Three lower bounds compared for a quadratic-plus-quartic potential on the line

(a) A particle on the line has H = −d²/dx² + V with V = 9x⁴ + x²/4 (ħ²/2m = 1). E₀ is its lowest energy. Bound E₀ by a solvable potential, by a factorization and by Temple's inequality.
(b) As in (a), with V = 9x⁴ + 9x².

Bounds are rounded outwards (lower ones down, upper ones up), and energy variances are rounded up. Gaps, percentages and ratios of misses come from the rounded numbers as printed.

(a) The ground state has no node, so work among even states. By symmetry all formulas are written for x > 0.

The harmonic potential V₀ = 4x² has levels eₙ = 2(4n + 1). Since
  V − V₀ + 2/5 = 9x⁴ − 15x²/4 + 2/5 = 9(x² − 5/24)² + 3/320 ≥ 0
min–max gives E₀ ≥ 2 − 2/5 = 8/5.

For real W(x), integrating ‖ψ′ + Wψ‖² by parts gives H = A†A + U, with A = d/dx + W and U = V + W′ − W² (W(0) = 0 leaves no boundary term). As A†A ≥ 0, E₀ ≥ inf U, and a number lies under U if the difference can be written with no negative term. With W = bx² + ax, U = (9 − b²)x⁴ − 2abx³ + (1/4 − a²)x² + 2bx + a, and inf U is largest near a = 2.01 and b = 1.04. For W = x² + 2x,
  W′ = 2x + 2 and W² = x⁴ + 4x³ + 4x²
  U = 8x⁴ − 4x³ − 15x²/4 + 2x + 2
  U − 2 = 8x⁴ − 4x³ − 15x²/4 + 2x = x(x − 3/5)²(8x + 50/9) + 2x³/45 + 11x²/300 ≥ 0
so E₀ ≥ 2.

Let E₁ be the next level in this sector. The harmonic potential V₀ = 16x² has levels eₙ = 4(4n + 1). Since
  V − V₀ + 7 = 9x⁴ − 63x²/4 + 7 = 9(x² − 7/8)² + 7/64 ≥ 0
min–max gives E₁ ≥ 20 − 7 = 13. If E₁ ≥ ρ, then (H − E₀)(H − ρ) ≥ 0, so a state of mean energy η < ρ and variance σ² gives Temple's bounds η − σ²/(ρ − η) ≤ E₀ ≤ η.

For ψ = (1 + 9x²/8)φ with φ = e^(−9x²/4), (H − 2)ψ = (81x⁶/8 − 27x⁴/2 + 49x²/16 + 1/4)φ. Averaging over the normalized φ², ⟨xⁿ⁺²⟩/⟨xⁿ⟩ = (n + 1)/9, so ⟨x²⟩ = 1/9, ⟨x⁴⟩ = 1/27, ⟨x⁶⟩ = 5/243, ⟨x⁸⟩ = 35/2187, ⟨x¹⁰⟩ = 35/2187 and ⟨x¹²⟩ = 385/19683. Then
  ‖ψ‖² = ⟨81x⁴/64 + 9x²/4 + 1⟩ = 3/64 + 1/4 + 1 = 83/64
  (ψ, (H − 2)ψ) = ⟨729x⁸/64 − 81x⁶/16 − 1287x⁴/128 + 107x²/32 + 1/4⟩ = 35/192 − 5/48 − 143/384 + 107/288 + 1/4 = 377/1152
  ‖(H − 2)ψ‖² = ⟨6561x¹²/64 − 2187x¹⁰/8 + 15633x⁸/64 − 621x⁶/8 + 673x⁴/256 + 49x²/32 + 1/16⟩ = 385/192 − 35/8 + 6755/1728 − 115/72 + 673/6912 + 49/288 + 1/16 = 209/768
so η = 2 + (377/1152)/(83/64) = 3365/1494 and σ² = (209/768)/(83/64) − (377/1494)² < 0.147. Thus E₀ ≥ 3365/1494 − 0.147/(13 − 3365/1494) > 2.2386.

So 2.2386 ≤ E₀ ≤ 2.2524, a gap of 0.61% of the zero-point energy. Numerically (uncertified) E₀ ≈ 2.24892. On the same scale the lower bounds 1.6000, 2.0000 and 2.2386 miss it by 29%, 11% and 0.46%, and the upper by 0.15%. Here Temple's inequality comes 0.24892/0.01032 ≈ 24 times closer than the factorization.

(b) The harmonic potential V₀ = 49x²/4 has levels eₙ = (7/2)(4n + 1). Since
  V − V₀ + 169/576 = 9x⁴ − 13x²/4 + 169/576 = 9(x² − 13/72)² ≥ 0
min–max gives E₀ ≥ 7/2 − 169/576 = 1847/576.

With W = bx² + ax, U = (9 − b²)x⁴ − 2abx³ + (9 − a²)x² + 2bx + a, and inf U is largest near a = 3.39 and b = 0.628. For W = 3x²/4 + 27x/8,
  W′ = 3x/2 + 27/8 and W² = 9x⁴/16 + 81x³/16 + 729x²/64
  U = 135x⁴/16 − 81x³/16 − 153x²/64 + 3x/2 + 27/8
  U − 27/8 = 135x⁴/16 − 81x³/16 − 153x²/64 + 3x/2 = (135/16)x²(x − 1/2)² + (27/8)x(x − 2/3)² ≥ 0
so E₀ ≥ 27/8 = 3.375.

The harmonic potential V₀ = 16x² has levels eₙ = 4(4n + 1). Since
  V − V₀ + 11/8 = 9x⁴ − 7x² + 11/8 = 9(x² − 7/18)² + 1/72 ≥ 0
min–max gives E₁ ≥ 20 − 11/8 = 149/8.

For ψ = φ = e^(−2x²), (H − 4)ψ = (9x⁴ − 7x²)φ. Averaging over the normalized φ², ⟨xⁿ⁺²⟩/⟨xⁿ⟩ = (n + 1)/8, so ⟨x²⟩ = 1/8, ⟨x⁴⟩ = 3/64, ⟨x⁶⟩ = 15/512 and ⟨x⁸⟩ = 105/4096. Then
  (ψ, (H − 4)ψ) = ⟨9x⁴ − 7x²⟩ = 27/64 − 7/8 = −29/64
  ‖(H − 4)ψ‖² = ⟨81x⁸ − 126x⁶ + 49x⁴⟩ = 8505/4096 − 945/256 + 147/64 = 2793/4096
so η = 4 − 29/64 = 227/64 and σ² = 2793/4096 − (29/64)² = 61/128. Thus E₀ ≥ 227/64 − (61/128)/(149/8 − 227/64) > 3.515.

So 3.515 ≤ E₀ ≤ 3.547, a gap of 0.91% of the zero-point energy. Numerically (uncertified) E₀ ≈ 3.5343. On the same scale the lower bounds 3.206, 3.375 and 3.515 miss it by 9.3%, 4.5% and 0.55%, and the upper by 0.36%. Here Temple's inequality comes 0.1593/0.0193 ≈ 8.3 times closer than the factorization.